Which solvable potential comes closest to an exponential wall?

In the continuum in three dimensions, H = −∇² + V(r) (ħ = 1, mass ½), with V(r) = 4e^r. With n radial nodes, bound the levels (n = 0, ℓ = 3), (n = 1, ℓ = 2), (n = 2, ℓ = 1) and (n = 0, ℓ = 4) by pointwise comparison with solvable potentials. Errors, in brackets, are relative to the kinetic energy.

Bounds are rounded outwards (lower ones down, upper ones up). Errors and the gap come from the printed numbers.

Let U be V plus the centrifugal term. If U − W ≥ c everywhere, min–max puts each level above c plus W's level, and U − W ≤ c puts it below. Each c is proved in interval arithmetic, for rounded parameters. Only some of the forms tried are listed. On each side the last is the best, leaving aside any that barely improves on a simpler one. Errors are measured from the middle of the node count's interval.

For n = 0, ℓ = 3, U = 4e^r + 12/r², and a validated node count gives 26.744 < E < 26.745, with a kinetic energy near 11.1.
- The oscillator form, W = s(s − 1)/r² + b²r², has the level b(4n + 2s + 1). With s = 4 and b = 2.49: W = 12/r² + 6.2001r² and U − W ≥ 3.939, tightest at r ≈ 1.6. Adding 2.49·9 ≈ 22.410 gives E ≥ 26.34 (3.6%).
- Pseudoharmonic, with s = 3.99 and b = 2.39: W = 11.9301/r² + 5.7121r² and U − W ≥ 5.057, tightest at r ≈ 1.4. Adding 2.39·8.98 ≈ 21.462 gives E ≥ 26.51 (2.1%).
- The trigonometric Rosen–Morse form, W = s(s − 1)α²/sin²(αr) − bα cot(αr), has the level −b²/(2n + 2s)² + α²(n + s)² inside a wall at π/α. With α = 0.97, s = 4.85 and b = 15.3: W = 17.56895525/sin²(0.97r) − 14.841 cot(0.97r) and U − W ≤ 7.224, tightest at r ≈ 1.0 and 1.7. Adding 4.7045² − (15.3/9.7)² ≈ 19.644 gives E ≤ 26.87 (1.1%).
The gap is 3.2%. This is how far the two best curves lie from U:
r | 0.72 | 1 | 1.3 | 1.6 | 2
probability inside r | 2% | 15% | 49% | 82% | 98%
pseudoharmonic, below | 0.334 | 0.174 | 0.008 | 0.159 | 1.668
trigonometric Rosen–Morse, above | 0.675 | 0.0004 | 0.065 | 0.021 | 0.610

For n = 1, ℓ = 2, U = 4e^r + 6/r², and a validated node count gives 31.958 < E < 31.959, with a kinetic energy near 14.2.
- Oscillator, with s = 3 and b = 2.49: W = 6/r² + 6.2001r² and U − W ≥ 3.939, tightest at r ≈ 0 and 1.6. Adding 2.49·11 ≈ 27.390 gives E ≥ 31.32 (4.5%).
- Trigonometric Rosen–Morse, with α = 1, s = 3.89 and b = 14.8: W = 11.2421/sin²(r) − 14.8 cot(r) and U − W ≤ 10.826, tightest at r ≈ 0.75 and 1.9. Adding 4.89² − (14.8/9.78)² ≈ 21.622 gives E ≤ 32.45 (3.5%).

For n = 2, ℓ = 1, U = 4e^r + 2/r², and a validated node count gives 37.295 < E < 37.296, with a kinetic energy near 17.5.
- Oscillator, with s = 2 and b = 2.5: W = 2/r² + 6.25r² and U − W ≥ 3.809, tightest at r ≈ 1.6. Adding 2.5·13 ≈ 32.500 gives E ≥ 36.30 (5.7%).
- Trigonometric Rosen–Morse, with α = 1.1, s = 2.65 and b = 10.3: W = 5.290725/sin²(1.1r) − 11.33 cot(1.1r) and U − W ≤ 13.82, tightest at r ≈ 0.48 and 1.9. Adding 5.115² − (10.3/9.3)² ≈ 24.94 gives E ≤ 38.8 (8.6%).

For n = 0, ℓ = 4, U = 4e^r + 20/r², and a validated node count gives 31.6636 < E < 31.6637, with a kinetic energy near 13.8.
- Oscillator, with s = 5 and b = 2.49: W = 20/r² + 6.2001r² and U − W ≥ 3.939, tightest at r ≈ 1.6. Adding 2.49·11 ≈ 27.390 gives E ≥ 31.32 (2.5%).
- Pseudoharmonic, with s = 4.99 and b = 2.44: W = 19.9101/r² + 5.9536r² and U − W ≥ 4.571, tightest at r ≈ 1.5. Adding 2.44·10.98 ≈ 26.791 gives E ≥ 31.36 (2.2%).
- The Morse form, W = α²b²(e^(−2α(r − s)) − 2e^(−α(r − s))), has the level −α²(b − n − ½)² if b > n + ½, on the whole line, which only lowers it. With α = 0.54, s = 1.37 and b = 17.8: W = 92.390544[e^(−1.08(r − 1.37)) − 2e^(−0.54(r − 1.37))] and U − W ≥ 118.659, tightest at r ≈ 1.1. Adding −(0.54·17.3)² ≈ −87.273 gives E ≥ 31.38 (2.1%).
- Trigonometric Rosen–Morse, with α = 0.9, s = 5.94 and b = 18.9: W = 23.768316/sin²(0.9r) − 17.01 cot(0.9r) and U − W ≤ 5.7095, tightest at r ≈ 1.1 and 1.8. Adding 5.346² − (18.9/11.88)² ≈ 26.0487 gives E ≤ 31.759 (0.69%).

By these comparisons, the step from (n = 0, ℓ = 4) up to (n = 1, ℓ = 2) is between −0.5 and 1.1, which leaves their order open.